The first gap of a non-separable three-dimensional optical lattice, without searching the zone

An atom in the infinite continuum has H = −(∂x² + 1.5∂y² + 2∂z²) + V, of period 2π in each coordinate, with

V = −0.4 C₁ − 0.5 C₂ − 0.5 C₃ − 0.8 C₄ − 0.4 C₅ + 0.2 C₆
C₁ = cos x
C₂ = cos y
C₃ = cos z
C₄ = cos x cos y
C₅ = cos x cos z
C₆ = cos 2x cos z

All quantities are dimensionless, and Eₙ(k) is the nth Bloch level. Bound Δ = min E₂(k) − max E₁(k).

Bounds are rounded outwards (lower ones down, upper ones up). Percentages and bounds on Δ come from the printed numbers.

First compare with separable potentials. For factors in [−1, 1], a product falls short of 1 by at most the sum of their shortfalls, and is at most the mean of their squares. Both bounds are exact at the origin:

−1 + cos x + cos y ≤ C₄ ≤ 1/2 + (1/4) cos 2x + (1/4) cos 2y
−1 + cos x + cos z ≤ C₅ ≤ 1/2 + (1/4) cos 2x + (1/4) cos 2z
−1 + cos 2x + cos z ≤ C₆ ≤ 1/2 + (1/4) cos 4x + (1/4) cos 2z
V ≥ V₋ = −0.8 − 0.4 cos x − 0.1 cos 2x − 0.5 cos y − 0.2 cos 2y − 0.3 cos z − 0.1 cos 2z
V ≤ V₊ = 1.3 − 1.6 cos x + 0.05 cos 4x − 1.3 cos y − 0.9 cos z + 0.05 cos 2z

Their bands are sums of one-dimensional bands, whose edges are periodic or antiperiodic levels. Leaving out the constants:

axis | V₋: band 1 starts above | V₋: band 2 starts above | V₊: band 1 ends below
x | −0.082 | 0.436 | −0.768
y | −0.091 | 0.615 | −0.388
z | −0.024 | 0.647 | 0.010

So E₁ ≤ 1.3 − 0.768 − 0.388 + 0.01 = 0.154 and, exciting along x, E₂ ≥ −0.8 + 0.436 − 0.091 − 0.024 = −0.479. These bounds overlap, so they don't decide whether there is a gap.

Next put walls at x, y, z = ±π. Every Bloch state is allowed by free (Neumann) walls, and every state within hard (Dirichlet) walls obeys any Bloch condition. So at all k, E₂ is at least the second free level N₂, and E₁ at most the first hard level D₁. The box's states separate by parity. Term by term V ≥ −(0.4×1 + 0.5×1 + 0.5×1 + 0.8×1 + 0.4×1 + 0.2×1) = −2.8, and subdividing the cell proves V ≥ v = −2.41.

The factor cosⁿ(x/2) vanishes on the walls, and has ⟨−∂x²⟩ = n²/(8n − 4) and ⟨cos hx⟩ = n!²/[(n − h)!(n + h)!]. The product with n = 2, 2 and 1 has kinetic energy 1/3 + 1/2 + 1/2, and ⟨C₁⟩ = 2/3, ⟨C₂⟩ = 2/3, ⟨C₃⟩ = 1/2, ⟨C₄⟩ = 4/9, ⟨C₅⟩ = 1/3 and ⟨C₆⟩ = 1/12. So D₁ ≤ 0.012.

N₂ is the least of the second all-even free level and the other parities' lowest ones.

In large bases of sines and cosines, Ritz's method and a Schur complement, with V ≥ −2.41 on the omitted functions, give:

walls | first function | its energy | lowest level | second level
free | 1 | 0 | [−0.434, −0.433] | [0.842, 0.843]
free | sin(z/2) | 0.75 | [0.484, 0.485] | –
free | sin(y/2) | 0.625 | [0.490, 0.491] | –
free | sin(x/2) | 0.45 | [0.33253, 0.33254] | –
free | sin(y/2) sin(z/2) | 1.375 | [1.298, 1.299] | –
free | sin(x/2) sin(z/2) | 1.1 | [1.054, 1.055] | –
free | sin(x/2) sin(y/2) | 0.875 | [0.829, 0.830] | –
free | sin(x/2) sin(y/2) sin(z/2) | 1.525 | [1.497, 1.498] | –
hard | cos(x/2) cos(y/2) cos(z/2) | 0.125 | [−0.06147, −0.06146] | –

So N₂ ≥ 0.33253, from the sin(x/2) level, D₁ ≤ −0.06146, and Δ ≥ 0.39399. Conversely, E₂ ≤ 0.33254 at k = (1/2, 0, 0) and E₁ ≥ −0.06147 at (1/2, 1/2, 1/2), so Δ ≤ 0.39401. Reflected in the walls, a box's states are Bloch states, and here the walls lose nothing within the precision. Smaller bases, with at least one function for each level, fall short of that upper bound on Δ as follows.

kinetic energy up to | free functions | N₂ ≥ | D₁ ≤ | Δ ≥ | relative shortfall | time
1 | 9 | −1.04 | 0.13 | −1.17 | 397% | 0.2 s
2.5 | 21 | 0.06 | 0.13 | −0.07 | 118% | 0.3 s
5 | 48 | 0.329 | −0.017 | 0.346 | 12% | 67 ms
10 | 115 | 0.3324 | −0.0603 | 0.3927 | 0.33% | 80 ms
20 | 287 | 0.33253 | −0.06146 | 0.39399 | 0.0051% | 0.1 s

Moving one pair of walls to 0 and 2π gives N₂ ≥ −0.385 and D₁ ≤ 0.903 for x; N₂ ≥ −0.328 and D₁ ≤ 0.902 for y; N₂ ≥ −0.192 and D₁ ≤ 0.66 for z. Each of these fails to separate the bands.